Dicke model of 50 + 20 qubits with a diamagnetic term

Qubits with Pauli matrices X, Y, Z form groups of N = 50 and 20, and Σₛ sums over group s. They couple to an untruncated mode through q = a + a† and yₛ = ΣₛXᵢ/√Nₛ. In units of a's quantum,
H = a†a + 0.25Σ₁Zᵢ + Σ₂Zᵢ + 0.1q² + 0.3qy₁ + 0.6qy₂.
Enclose the ground energy E over all spin sectors, and ⟨q²⟩.

Bounds are rounded outwards (lower ones down, upper ones up), and product states' energies are rounded up. Gaps come from the printed numbers.

With |A|² = A†A, a†a = |a − a†|²/4 + q²/4 − 1/2, so the commuting coordinates x = (q, y₁, y₂) have the potential xᵀKx/4, with K = [1.4, 0.6, 1.2; 0.6, 0, 0; 1.2, 0, 0]. The qubits' splittings are Δ = 0.5, 2. If each group were an oscillator (Holstein–Primakoff), the squared frequencies would be the eigenvalues of diag(1, 0.5, 2)(K + diag(0, 0.5, 2)), so z³ − 5.65z² + 3.89z + 0.04 = 0 and z ≈ −0.0101, 0.815, 4.85. A negative root means that ⟨X⟩ = 0 is unstable at large N, so there is no estimate. A product state with ⟨X⟩ = 0.258, 0.207, and each mode in its best Gaussian state, gives E ≤ −32.420. Ritz's method on 7936 permutation-symmetric states about ⟨X⟩ = 0 gives E ≤ −32.669, a gain of C ≈ 0.249.

From below, subtract |A|²/4 for one operator A on each mode and each qubit, as if the ground state were a Gaussian in x.
For a: A = (a − a†) + 0.95q + 0.54y₁ + 0.43y₂. Its commutator leaves (0.95 − 1)/2 = −0.025.
For a qubit of group 1: A = −icY + 0.73(X − y₁/√50) + (0.36q + 0.45y₁ − 0.07y₂)/√50. Its own X has the weight 0.73 + (0.45 − 0.73)/50 = 0.7244, so c = 0.5/0.7244 ≈ 0.69023 makes the commutator supply 0.25Z. In the sum over the group, Σ(X − y/√N)² = N − y² and its cross terms cancel, so the group costs 50(c² + 0.73²)/4 ≤ 12.617.
For a qubit of group 2: A = −icY + 1.44(X − y₂/√20) + (0.59q − 0.14y₁ + 1.36y₂)/√20. Its own X has the weight 1.44 + (1.36 − 1.44)/20 = 1.436, so c = 2/1.436 ≈ 1.39276, and the cost is 20(c² + 1.44²)/4 ≤ 20.067.
Let W's rows be the linear forms in x that end each A. What is left of K is
K + diag(0, 0.73², 1.44²) − WᵀW = [0.0198, 0.0076, 0.0143; 0.0076, 0.0192, −0.0103; 0.0143, −0.0103, 0.0342].
That is positive semidefinite, with the nonzero pivots 0.020, 0.016, 0.0086, so E ≥ −0.025 − 12.617 − 20.067 = −32.709.

With more digits, and with parts of W left out:
restriction | lower bound | gap/C | time
no x in the mode's A (adiabatic) | −33.013 | 1.4 | 10 ms
W diagonal | −33.956 | 5.2 | 10 ms
no q in the qubits' A | −32.901 | 0.93 | 20 ms
no y in the mode's A | −32.951 | 1.1 | 10 ms
no restriction | −32.686 | 0.068 | 10 ms

Re-optimized squares give H + 0.05q² ≥ −32.566 and H − 0.01q² ≥ −32.737. Subtracting E ≤ −32.669 and dividing shows 2.06 ≤ ⟨q²⟩ ≤ 6.8 in the ground state, where a's vacuum has 1.

With one thing changed, and C taken afresh in each row:
change | product state's ⟨X⟩ | its energy | oscillator estimate | E | gap/C
mode–qubit couplings × 0.25 | 0, 0 | −32.4083920 | −32.4173559 | [−32.4173548, −32.4173531] | 1.9e-4
× 0.5 | 0, 0 | −32.408392 | −32.446545 | [−32.446507, −32.446487] | 5.3e-4
× 0.75 | 0, 0 | −32.40839 | −32.50666 | [−32.50631, −32.50610] | 0.0021
× 1.5 | 0.92, 0.881 | −44.201 | unstable | [−44.376, −44.243] | 3.2
× 2 | 0.976, 0.963 | −69.916 | unstable | [−70.030, −69.931] | 6.6
each N × 4 | 0.258, 0.207 | −129.957 | unstable | [−130.237, −130.206] | 0.12
each N × 20 | 0.258, 0.207 | −650.152 | unstable | [−650.437, −650.380] | 0.25